Ising model on the compressed body-centred tetragonal lattice, with J₁, J₂, J₄, J₅ and h

The infinite compressed body-centred tetragonal lattice consists of the integer points (x, y, z) with all three coordinates even or all odd, with metric R² = 2x² + 2y² + z². Each site has a spin σ = ±1, and H = Σ J σᵢσⱼ − Σ h σᵢ, counting each pair once, with couplings labelled by symmetry class.

class | R² | example | pairs per site
1 | 4 | (0,0,0) to (0,0,2) | 1
2 | 5 | (0,0,0) to (1,1,1) | 4
4 | 12 | (0,0,0) to (2,0,2) | 4
5 | 13 | (0,0,0) to (1,1,3) | 4

Bound the ground-state energy per site, E₀, for (J₁, J₂, J₄, J₅, h) = (4, 3, 1, −1, 1), (3, 2, 1, 1, 5), (5, 1, −1, 1, 6), (−4, 3, 1, 2, 36), (4, 2, 1, 2, 2) and (−12, −9, 13, 12, 128).

With spatial averages M = ⟨σ⟩ and C = ⟨σᵢσⱼ⟩, the energy per site is E = J₁C₁ + 4J₂C₂ + 4J₄C₄ + 4J₅C₅ − hM. An inequality that holds in every state of a small cluster can be averaged over all the cluster's symmetry images. That makes it a linear constraint on these moments in any configuration, periodic or not. Below, a, b, c, … are the values on a cluster's sites, in order, and brackets give the classes of their pairs. Each step adds a constraint that the last optimum violates, and minimizes E again. The steps were picked from a wider search, with the final certificate known.

For (4, 3, 1, −1, 1), E = −M + 4C₁ + 12C₂ + 4C₄ − 4C₅. Term by term, E ≥ −25 at the moments (M, C₁, C₂, C₄, C₅) = (1, −1, −1, −1, 1).
On the pair a (0,0,0), b (1,1,1) [in class 2], L₁ = ⟨(1−a)(1−b)⟩ = 1 − 2M + C₂ ≥ 0. It was −2 at the last optimum; now linear programming gives E ≥ −24 at (0, −1, −1, −1, 1).
On the triangle a (0,0,0), b (1,1,1), c (2,0,2) [ab, bc in class 2; ac in 4], ⟨(a+b+c)²⟩ = 3 + 4C₂ + 2C₄ ≥ 1, as the sum is odd, so L₂ = 1 + 2C₂ + C₄ ≥ 0. It was −2; now E ≥ −16 at (0, −1, −1, 1, 1).
On (0,0,0), (1,1,1), (0,0,2) [ac in 1; ab, bc in 2], (a+b+c)² ≥ 1 gives L₃ = 1 + C₁ + 2C₂ ≥ 0. It was −2; now E ≥ −25/2 at (1/2, −1, 0, −1, 1).
On (0,0,0), (2,0,2) [in class 4], L₄ = ⟨(1−a)(1−b)⟩ = 1 − 2M + C₄ ≥ 0. It was −1; now E ≥ −12 at (0, −1, 0, −1, 1).
On (0,0,−2), (0,0,0), (1,1,1) [ab in 1; bc in 2; ac in 5], (a+b−c)² ≥ 1 gives L₅ = 1 + C₁ − C₂ − C₅ ≥ 0. It was −1; now E ≥ −11 at (1/3, −1/3, −1/3, −1/3, 1).
The certificate is E + 11 = (7/2)L₂ + 3L₃ + (1/2)L₄ + L₅ + 3(1 − C₅), in which no term is negative. From above, a search of periodic cells suggests σ = −1 only where z ≡ 0 mod 3 (3-site cell). Per cell 2 of 3, 8 of 12, 8 of 12 and 0 of 12 pairs are antiparallel, which matches the optimum, so E₀ = −11.
Relative to the ordering energy (a uniformly random configuration’s energy minus this one’s), 11, the gap went 127%, 118%, 45%, 14%, 9.1%, 0, and dropping one constraint reopens it to 45% (L₂), 45% (L₃) or 9.1% (L₅). Dropping just L₄ costs nothing. For general couplings the multipliers are (8J₄ − h)/2 on L₂, (J₁ + 4J₂ − 8J₄ + h)/3 on L₃, h/2 on L₄, (2J₁ − 4J₂ + 8J₄ − h)/3 on L₅ and (4J₂ + h − 2J₁ − 8J₄ − 12J₅)/3 on (1 − C₅). Varying h alone, the proof holds for 0 ≤ h ≤ 4.

For (3, 2, 1, 1, 5), E = −5M + 3C₁ + 8C₂ + 4C₄ + 4C₅. With L₁ to L₅, E ≥ −11 at (0, −1, 0, −1, −1).
On the sites of L₅, (a+b+c)² ≥ 1 gives L₆ = 1 + C₁ + C₂ + C₅ ≥ 0. It was −1; now E ≥ −26/3 at (1/3, 1/3, −1/3, −1/3, −1).
On (0,0,0), (1,1,3) [in class 5], L₇ = ⟨(1−a)(1−b)⟩ = 1 − 2M + C₅ ≥ 0. It was −2/3; now E ≥ −8 at (1/3, −1/3, −1/3, −1/3, −1/3).
On the tetrahedron a (1,−1,−1), b (0,0,0), c (1,1,1), d (2,0,2) [ab, bc, cd in 2; ac, bd in 4; ad in 5], ⟨(a+b+c+d−1)²⟩ = 5 − 8M + 6C₂ + 4C₄ + 2C₅ ≥ 1, so L₈ = 2 − 4M + 3C₂ + 2C₄ + C₅ ≥ 0. It was −4/3; now E ≥ −7 at (0, −1, 0, −1, 0).
The certificate is E + 7 = (3/4)L₂ + (11/4)L₆ + (5/4)L₈ + (1/4)(1 + C₁) + (3/4)(1 + C₄). Take σ = −1 only where z ≡ 0, 1 mod 4 (4-site cell). Per cell 4 of 4, 8 of 16, 16 of 16 and 8 of 16 pairs are antiparallel, which matches the optimum, so E₀ = −7.
Relative to the ordering energy, 7, the gap went 57%, 24%, 14%, 0, and dropping one constraint reopens it to 14% (L₂), 39% (L₆) or 14% (L₈). As M = (1/4)L₂ + (1/4)L₆ − (1/4)L₈ − (1/4)(1 + C₁) + (1/4)(1 + C₄), any configuration within ε of E₀ has −ε ≤ M ≤ (1/3)ε.

For (5, 1, −1, 1, 6), E = −6M + 5C₁ + 4C₂ − 4C₄ + 4C₅. With L₁ to L₈, E ≥ −12 at (1/2, −1, 0, 1, 0).
On (0,0,0), (0,0,2) [in class 1], L₉ = ⟨(1−a)(1−b)⟩ = 1 − 2M + C₁ ≥ 0. It was −1; now E ≥ −31/3 at (1/3, −1/3, −1/3, 1, −1/3).
On the parallelogram a (1,1,−1), b (0,0,0), c (1,1,1), d (0,0,2) [ac, bd in 1; ab, bc, cd in 2; ad in 5], ⟨(a+b+c+d−1)²⟩ = 5 − 8M + 4C₁ + 6C₂ + 2C₅ ≥ 1, so L₁₀ = 2 − 4M + 2C₁ + 3C₂ + C₅ ≥ 0. It was −4/3; now E ≥ −49/5 at (1/5, −3/5, 1/5, 1, −3/5).
On (0,0,−2), (2,0,0), (1,1,1) [bc in 2; ab in 4; ac in 5], (a−b+c)² ≥ 1 gives L₁₁ = 1 − C₂ − C₄ + C₅ ≥ 0. It was −4/5; now E ≥ −9 at (0, −1, 0, 1, 0).
The certificate is E + 9 = L₃ + (3/2)L₁₀ + (5/2)L₁₁ + (1 + C₁) + (3/2)(1 − C₄). Take σ = −1 only where x + y + z ≡ 0, 1 mod 4 (4-site cell). Per cell 4 of 4, 8 of 16, 0 of 16 and 8 of 16 pairs are antiparallel, which matches the optimum, so E₀ = −9.
Relative to the ordering energy, 9, the gap went 33%, 15%, 8.9%, 0, and dropping one constraint reopens it to 15% (L₁₀) or 8.9% (L₁₁). Dropping just L₃ costs nothing. The simpler choice of σ = −1 only where x ≡ 0 mod 2 (2-site cell) has moments (0, 1, −1, 1, −1), so the certificate's nonzero term is 1 + C₁ = 2, and it lies 2 above the lower bound.

For (−4, 3, 1, 2, 36), E = −36M − 4C₁ + 12C₂ + 4C₄ + 8C₅. With L₁ to L₁₁, E ≥ −22 at (1/2, 1, 0, 0, 0).
The certificate is E + 22 = (15/2)L₁ + L₄ + (13/2)L₇ + (3/2)L₈ + 4(1 − C₁). Take σ = −1 only at (0,0,0), with periods (0,0,2), (2,2,0), (2,−2,0) (4-site cell). Per cell 0 of 4, 8 of 16, 8 of 16 and 8 of 16 pairs are antiparallel, which matches the optimum, so E₀ = −22.
Relative to the ordering energy, 22, dropping one constraint reopens the gap to 45% (L₁), 9.1% (L₄), 24% (L₇) or 9.1% (L₈). For general couplings the multipliers are (8J₂ − 24J₄ − 24J₅ + 3h)/8 on L₁, (8J₄ + h − 8J₂ − 8J₅)/4 on L₄, (24J₅ + h − 8J₂ − 8J₄)/8 on L₇, (8J₂ + 8J₄ + 8J₅ − h)/8 on L₈ and −J₁ on (1 − C₁). Varying h alone, the proof holds for 32 ≤ h ≤ 48. Below 32 the structure is beaten by σ = −1 only where x ≡ 0 mod 2 (2-site cell), with moments (0, 1, −1, 1, −1). Above 48 it is beaten by σ = +1 everywhere, with moments (1, 1, 1, 1, 1).

For (4, 2, 1, 2, 2), E = −2M + 4C₁ + 8C₂ + 4C₄ + 8C₅. With L₁ to L₁₁, E ≥ −23/2 at (−1/4, 0, 0, −1, −1).
On the sites of L₁₁, (a+b+c)² ≥ 1 gives L₁₂ = 1 + C₂ + C₄ + C₅ ≥ 0. It was −1; now E ≥ −42/5 at (1/5, −3/5, 1/5, −3/5, −3/5).
The certificate is E + 42/5 = (1/5)L₄ + 4L₆ + (2/5)L₇ + (1/5)L₈ + (17/5)L₁₂. Take σ = −1 only where z ≡ 0, 1 mod 5 (5-site cell). Per cell 4 of 5, 8 of 20, 16 of 20 and 16 of 20 pairs are antiparallel, which matches the optimum, so E₀ = −42/5.
Relative to the ordering energy, 42/5, the gap went 37%, 0, and dropping one constraint reopens it to 37% (L₆), 3.2% (L₇) or 37% (L₁₂). Dropping just L₄ or L₈ costs nothing. The simpler choice of σ = −1 only where x ≡ 0 mod 2 (2-site cell) has moments (0, 1, −1, 1, −1), so the certificate's nonzero term is L₄ = 2, and it lies (1/5)·2 = 2/5 above the lower bound.

For (−12, −9, 13, 12, 128), E = −128M − 12C₁ − 36C₂ + 52C₄ + 48C₅. With L₁ to L₁₂, E ≥ −148 at (0, 1, 1, −1, −1).
On the sites of L₂, (a−b+c)² ≥ 1 gives L₁₃ = 1 − 2C₂ + C₄ ≥ 0. It was −2; now E ≥ −524/5 at (1/5, 1, 1/5, −3/5, −3/5).
On the sites of L₅, (a−b+c)² ≥ 1 gives L₁₄ = 1 − C₁ − C₂ + C₅ ≥ 0. It was −4/5; now E ≥ −476/5 at (1/5, 1/5, 1/5, −3/5, −3/5).
On a (0,0,−2), b (0,0,0), c (2,0,0), d (1,−1,1), e (1,1,1) [ab in 1; bd, be, cd, ce in 2; bc, de in a further class 3, with R² = 8; ac in 4; ad, ae in 5], ⟨(2a−b+c+d+e−1)²⟩ = 9 − 8M − 4C₁ + 4C₄ + 8C₅ ≥ 1, so L₁₅ = 2 − 2M − C₁ + C₄ + 2C₅ ≥ 0. It was −2/5; now E ≥ −92 at (1/3, 1/3, 1/3, −1/3, −1/3).
On a (0,0,−2), b (1,−1,−1), c (1,1,−1), d (0,0,0), e (2,0,0), f (1,1,1), g (0,0,2), k (2,0,2), add these lines, whose means follow the arrows:
  −(c + g) − 2(a + f) − 3(b + k) → −12M
  −2(ad + ek) → −4C₁
  −2(be + df) → −4C₂
  2(ae + bf + dk) → 6C₄
  3bk + 2af + bg + cg + ck → 8C₅
  bc + gk − 2de → 0, in class 3
Over 2⁸ states the least sum is −10, so L₁₆ = 5 − 6M − 2C₁ − 2C₂ + 3C₄ + 4C₅ ≥ 0. It was −2/3; now E ≥ −88 at (1/2, 1/2, 1/2, 0, 0).
The certificate is E + 88 = 22L₄ + 24L₇ + 12L₁₃ + 6L₁₆. Take σ = −1 only where 3x + 3y + z ≡ 0, 1, 2, 7 mod 12 (12-site cell). Per cell 6 of 12, 16 of 48, 32 of 48 and 32 of 48 pairs are antiparallel, and the moments are (1/3, 0, 1/3, −1/3, −1/3), so E₀ = −88.
Relative to the ordering energy, 88, the gap went 68%, 19%, 8.2%, 4.5%, 0, and dropping one constraint reopens it to 17% (L₄), 9.1% (L₇), 14% (L₁₃) or 4.5% (L₁₆). The simpler choice of σ = −1 only where z ≡ 0, 1 mod 5 (5-site cell) has moments (1/5, −3/5, 1/5, −3/5, −3/5), so the certificate's nonzero term is L₁₆ = 2/5, and it lies 6·(2/5) = 12/5 above the lower bound.

The searches whose results were kept took 2 s.